Branching on symmetry in a 2-RDM bound: three empty orbitals and three lone pairs of Zn(CO)O with its Zn–O4 bond stretched to 3.75 Å

Zn(CO)O, bent to 120°, with its Zn–O4 bond stretched from 1.61 to 3.75 Å. It lies in the xy plane. We keep 6 electrons in 6 localized RHF/def2-SVP orbitals, and freeze the other 46. Filled in the mean field: 1 = s(O4), 2 = p(O4), 3 = s(Zn). Empty: 4 = p′(O4), 5 = pz(Zn), 6 = p(Zn).

H = Σ h_pq E_pq + ½ Σ (pq|rs)(E_pq E_rs − δ_qr E_ps), where E_pq = a_p†a_q + b_p†b_q, and a and b annihilate up and down electrons. Our bounds are for this finite model, defined by these rounded integrals, with h_pq = h_qp, (pq|rs) = (qp|rs) = (rs|pq) and all others zero. Repulsion integrals under 2 were replaced by their mean field. All energies are in millihartree.
h11 = −3679, h22 = −3040, h33 = −1202, h44 = −3000, h55 = −903, h66 = −958, h13 = −27, h14 = −31, h16 = −59, h23 = −6, h26 = 27, h34 = −278, h36 = 117, h46 = −18
(11|11) = 789, (11|22) = 766, (11|33) = 162, (11|44) = 753, (11|55) = 136, (11|66) = 152, (22|22) = 802, (22|33) = 161, (22|44) = 710, (22|55) = 136, (22|66) = 151, (33|33) = 304, (33|44) = 170, (33|55) = 306, (33|66) = 304, (44|44) = 776, (44|55) = 144, (44|66) = 160, (55|55) = 357, (55|66) = 310, (66|66) = 350
(12|12) = 156, (13|13) = 3, (14|14) = 152, (24|24) = 39, (34|34) = 17, (35|35) = 67, (36|36) = 66, (45|45) = 2, (46|46) = 3, (56|56) = 22
(11|13) = 2, (11|16) = 21, (11|23) = 3, (11|26) = −10, (11|34) = 85, (11|36) = −29, (11|46) = 12, (22|13) = 2, (22|16) = 20, (22|23) = 3, (22|26) = −10, (22|34) = 79, (22|36) = −28, (22|46) = 11, (33|14) = 15, (33|34) = −24, (33|36) = −3, (44|13) = 3, (44|14) = 3, (44|16) = 20, (44|23) = 2, (44|26) = −9, (44|34) = 87, (44|36) = −29, (44|46) = 12, (55|12) = −2, (55|14) = 12, (55|34) = −29, (55|46) = 2, (66|12) = −4, (66|14) = 16, (66|26) = 2, (66|34) = −25, (66|46) = 2
(12|16) = −2, (12|26) = 4, (12|36) = 2, (13|14) = 21, (13|36) = −2, (14|16) = 2, (14|36) = −5, (14|46) = 4, (16|34) = 3, (23|24) = 5, (34|36) = −4, (35|45) = −12, (36|46) = −10

We want a narrow window on the energy E of the lowest singlet. Does symmetry help more than further positivity conditions? The variational 2-RDM (two-electron reduced density matrix) lower bound, or bootstrap, is a semidefinite program. Its unknowns are the one- and two-body moments (expectation values), and it minimizes ⟨H⟩ under conditions that the true state meets. The moments that it finds, the minimizer, need not be those of any state. They can be taken real, and averaged over spin rotations and the changes of orbitals' signs that leave H unchanged. We start with the sum rules ⟨N⟩ = 6, ⟨E_pq N⟩ = 6⟨E_pq⟩ and ⟨S²⟩ = 0, and with ⟨O†O⟩ ≥ 0 for every O that removes two electrons (the P condition), adds two (Q) or moves one (G). Our plan from the start is to branch on a symmetry. In the first step we compare that with some cheap conditions, and then we set a target for the gap. At each later step we try further conditions, going on to larger ones, up to a limit, if none gains much. We shortlist them by their results, and from that list keep the cheapest that meets the target, or else the cheapest that gains at least half as much as the best.

For orbital 1, say, α1 = a1†a1, β1 = b1†b1, α1′ = 1 − α1, n1 = E11, m1 = 2 − n1, q1 = n1 − 1, S1 is its spin, and s1 projects on single occupation. A configuration lists the number of electrons in each orbital. The upper bound comes from a trial state, here the lowest singlet eigenvector, at −9962.687. Its main configurations, with their weights rounded down, are 212100 93.0%, 222000 1.7%, 210120 1.7%, 210102 1.6%, 202200 1.1%, 212001 0.14%. Numbers are computed in floating point unless they are called proved. Proved bounds are rounded outwards. Unproved energies and gains can be off by 1 in their last digit, as we round them so that they add up. Working uses the printed numbers, an expectation value given without working uses the unrounded moments, and a 0 may be a small number rounded.

Step 1. P, Q and G give −9971.577, which leaves a gap of 8.890. We show a few of the moments, rounded, in units of 10⁻⁴. We mostly pick ones that differ a lot from the trial state's, or that a test below depends on.
moment | meaning | trial state | minimizer
q2 | excess electrons in p(O4) | 75 | 1565
s2 | p(O4) singly occupied | 9692 | 5815
s4 | p′(O4) singly occupied | 9667 | 5042
q2q4 | excess electrons in p(O4) times excess electrons in p′(O4) | −300 | −4315
S2·S4 | spin correlation of p(O4) and p′(O4) | −7233 | −3011
E43 | an electron from s(Zn) to p′(O4) | −137 | 555
E42² | a pair from p(O4) to p′(O4) | −292 | −3602
Against the trial state, the minimizer changes the terms of H that move no electrons by +20.36. Among the others, it saves most on moving an electron from s(Zn) to p′(O4) (−14.67), then a pair from p(O4) to p′(O4) (−12.91).

To find the numbered tests, we scan thousands of simple inequalities at the minimizer, and pick a few that it breaks, favouring short ones with a large estimated gain. For contrast, we sometimes add one that it meets.

(1) X = q2 + q4, the electrons in p(O4) and p′(O4) less 2, takes integer values, so X² ≥ X.
⟨X⟩ = ⟨q2 + q4⟩ = 1565 + (−103) = 1462
⟨X²⟩ = ⟨2 − s2 − s4 + 2 q2q4⟩ = 20000 − 5815 − 5042 + 2(−4315) = 513
⟨½X(X − 1)⟩ = ½(513) − ½(1462) = −474.5, which is impossible. The trial state gives 27.9.

Erdahl's T1 condition is ⟨O†O + OO†⟩ ≥ 0 for any sum O of products of three annihilators. The three-body terms cancel. T2 is like T1, but for products of a creator followed by two annihilators. T2′ extends T2 by letting each of its two squares add its own single annihilators, on any of the same orbitals, to O. Braces limit O to some orbitals. Three sets in braces give the orbitals for each of O's three factors. Doublet or quartet limits O to that spin. We can ask that a few orbitals have a positive reduced density matrix, with only the electron numbers and spins that the other orbitals can complete. Its higher moments are new unknowns, shared with any other condition on those orbitals.
A condition's cost is its number of Lagrange multipliers: one for an equation or inequality, and r(r + 1)/2 for each spin block with r rows, which makes 2034 for P, Q and G. Its least eigenvalue is that of its matrix at the current minimizer, in the moments' units, with a row for each distinct product of operators. Its gain is the rise in the bound when we add it and solve again. A density matrix has a row for each allowed state. Higher moments are chosen to make the least eigenvalue as large as possible, even where kept conditions share them.
To search for good orbitals for a type of condition, we estimate the gains of many choices, solve with up to three of the most promising, and list the best. Other candidates may just take the orbitals of a numbered test. In all we solve with 9 conditions, and list 6.
condition | cost | least eigenvalue | gain
density matrix of {2,4} | 15 | −59 | 5.229
(1) for every choice of orbitals | 15 | – | 5.184
T2′ on {3,4}†{2}{3,4} | 115 | −382 | 7.532
quartet T1 | 210 | −2.3 | 0.004
quartet T2 on {2,3,4,6} | 300 | −395 | 8.208
T1 on {2,3,4}{2,3,4}{4,5,6} | 328 | −457 | 0.486

Now consider symmetry. Every term of H changes the number of electrons in {5} by an even amount, so an eigenstate can be taken to have a definite parity there, which is that of the number of singly occupied orbitals.
{5} is even in the trial state, which requires −s5 = 0. The minimizer has ⟨−s5⟩ = −334, which shows that it mixes in the other parity.

We can add the density matrix of such a set with both parities, or branch: solve once with only its even states and once with only its odd ones, and take the lower of the two bounds.
orbitals | both parities | even | odd | gain
{5} | −9971.577 | −9969.795 | −9895.118 | 1.782
As planned, we branch on {5}, which gains less than the best of the conditions above, even though we put a low cap on their cost. Adding all of T1 instead would gain 5.973 at a cost of 2695. The odd branch is already above the trial state, so only the even one needs more work, and its gap is 7.108. We set a target of 0.7. From now on, a density matrix keeps only the states that can occur in that branch.

Step 2.
moment | meaning | trial state | minimizer
s4 | p′(O4) singly occupied | 9667 | 4595
m3n5 | holes in s(Zn) times electrons in pz(Zn) | 743 | 837
m3n6 | holes in s(Zn) times electrons in p(Zn) | 709 | 1913
S2·S4 | spin correlation of p(O4) and p′(O4) | −7233 | −2761
E42² | a pair from p(O4) to p′(O4) | −292 | −4253

The negative eigenvalues of the whole T1 matrix, over spin orbitals, add up to −2400 in those units, with most weight on products of the orbitals 224 (23%), 336 (21%), 346 (12%) and 244 (10%). Those of T2 add up to −9358, led by 2†36 (16%), 3†24 (14%), 4†36 (5%) and 6†36 (5%).

(2) X = α3′ + β3′ − α5 − β6 takes integer values, so X(X − 1) ≥ 0.
⟨½X(X − 1)⟩ = ⟨α5 + β6 + α3′β3′ − α3′α5 − β3′α5 − α3′β6 − β3′β6 + α5β6⟩ = 213 + 518 + 416 − 209 − 209 − 485 − 472 + 0 = −228, which is impossible. The trial state gives 8.6.

(3) This tests the amplitude for moving a pair from s(Zn) to pz(Zn) with the T1 operators u = a3b3a6 and v = a5b5a6, writing (u,v) for ⟨u†v + vu†⟩.
(u,u) = ⟨α3β3α6 + α3′β3′α6′⟩ = ⟨α6 + α3′β3′ − α3′α6 − β3′α6⟩ = 518 + 416 − 472 − 485 = −23, which is already impossible
(v,v) = ⟨α5β5α6 + α5′β5′α6′⟩ = ⟨1 − α5 − β5 − α6 + α5β5 + α5α6 + β5α6⟩ = 10000 − 213 − 213 − 518 + 213 + 0 + 0 = 9269
(u,v) = ⟨a5†b5†b3a3⟩ = −1247
For O = 7u + v, (O,O) = 49(−23) + 9269 + 14(−1247) = −9316, which is impossible. The trial state gives 438.

(4) Let F be the part of H on p′(O4) and pz(Zn), with the mean field of electrons outside (2 in orbital 1, 1 in orbital 2, 2 in orbital 3), which makes h44 = −632.5, h55 = 50 and h45 = 0.
Diagonalizing it for each number of electrons and spin that can occur there, and rounding down to eighths, shows that F is at least: (0, 0) 0, (1, ½) −632.5, (2, 0) −489.125, (2, 1) −440.5, (3, ½) −153, (4, 0) 540.
With X = n4 + n5 − 1 and T = S4 + S5, it follows that F ≥ L = −435 − 245 X + 190 X² − 264 T². This is a subsystem constraint.
As plain numbers, the minimizer has ⟨F⟩ = −390.25, ⟨X⟩ = −0.0053, ⟨X²⟩ = 0.6948 and ⟨T²⟩ = 0.3446, so ⟨F − L⟩ = −390.25 + 435 + 245(−0.0053) − 190(0.6948) + 264(0.3446) ≈ 2.41, so it holds. The trial state gives 9.83.

We solve with 13 conditions, and list 7.
condition | cost | least eigenvalue | gain
(3) with any coefficients | 3 | −187 | 2.289
T2 on {3}†{2,3}{2,4} | 34 | −314 | 5.148
density matrix of {3,5,6} | 40 | −27 | 3.941
T1 on {6}{3,4,5}{3,4,5} | 51 | −279 | 5.485
(2) for every choice of orbitals | 60 | – | 2.977
T2′ on {1,3} | 81 | −0.26 | 0.001
quartet T2 on {2,3,4,6} | 300 | −419 | 6.474
We keep quartet T2 on {2,3,4,6}, and the gap falls to 0.634.

That meets the target. Without branching, the same addition and the density matrix of {5} with both parities would leave 0.682. For comparison, the even branch would leave 0.598 with all of T1 at a cost of 2695, or 0.020 with all of T2′ at a cost of 30201.

For the conditions that we kept, the Lagrange multipliers write H as a constant plus terms with nonnegative expectation values (a sum-of-squares certificate, too long to print). Rounding them and the trial state, checking in exact arithmetic and rounding the result outwards proves that the odd branch is at least −9895.119, and that −9963.322 ≤ E ≤ −9962.687.
Evaluating the certificate in the trial state shows where the remaining gap is, rounded so as to add up: 0.091 in P, 0.045 in Q, 0.436 in G and 0.062 in quartet T2 on {2,3,4,6}. The other condition has under 0.001.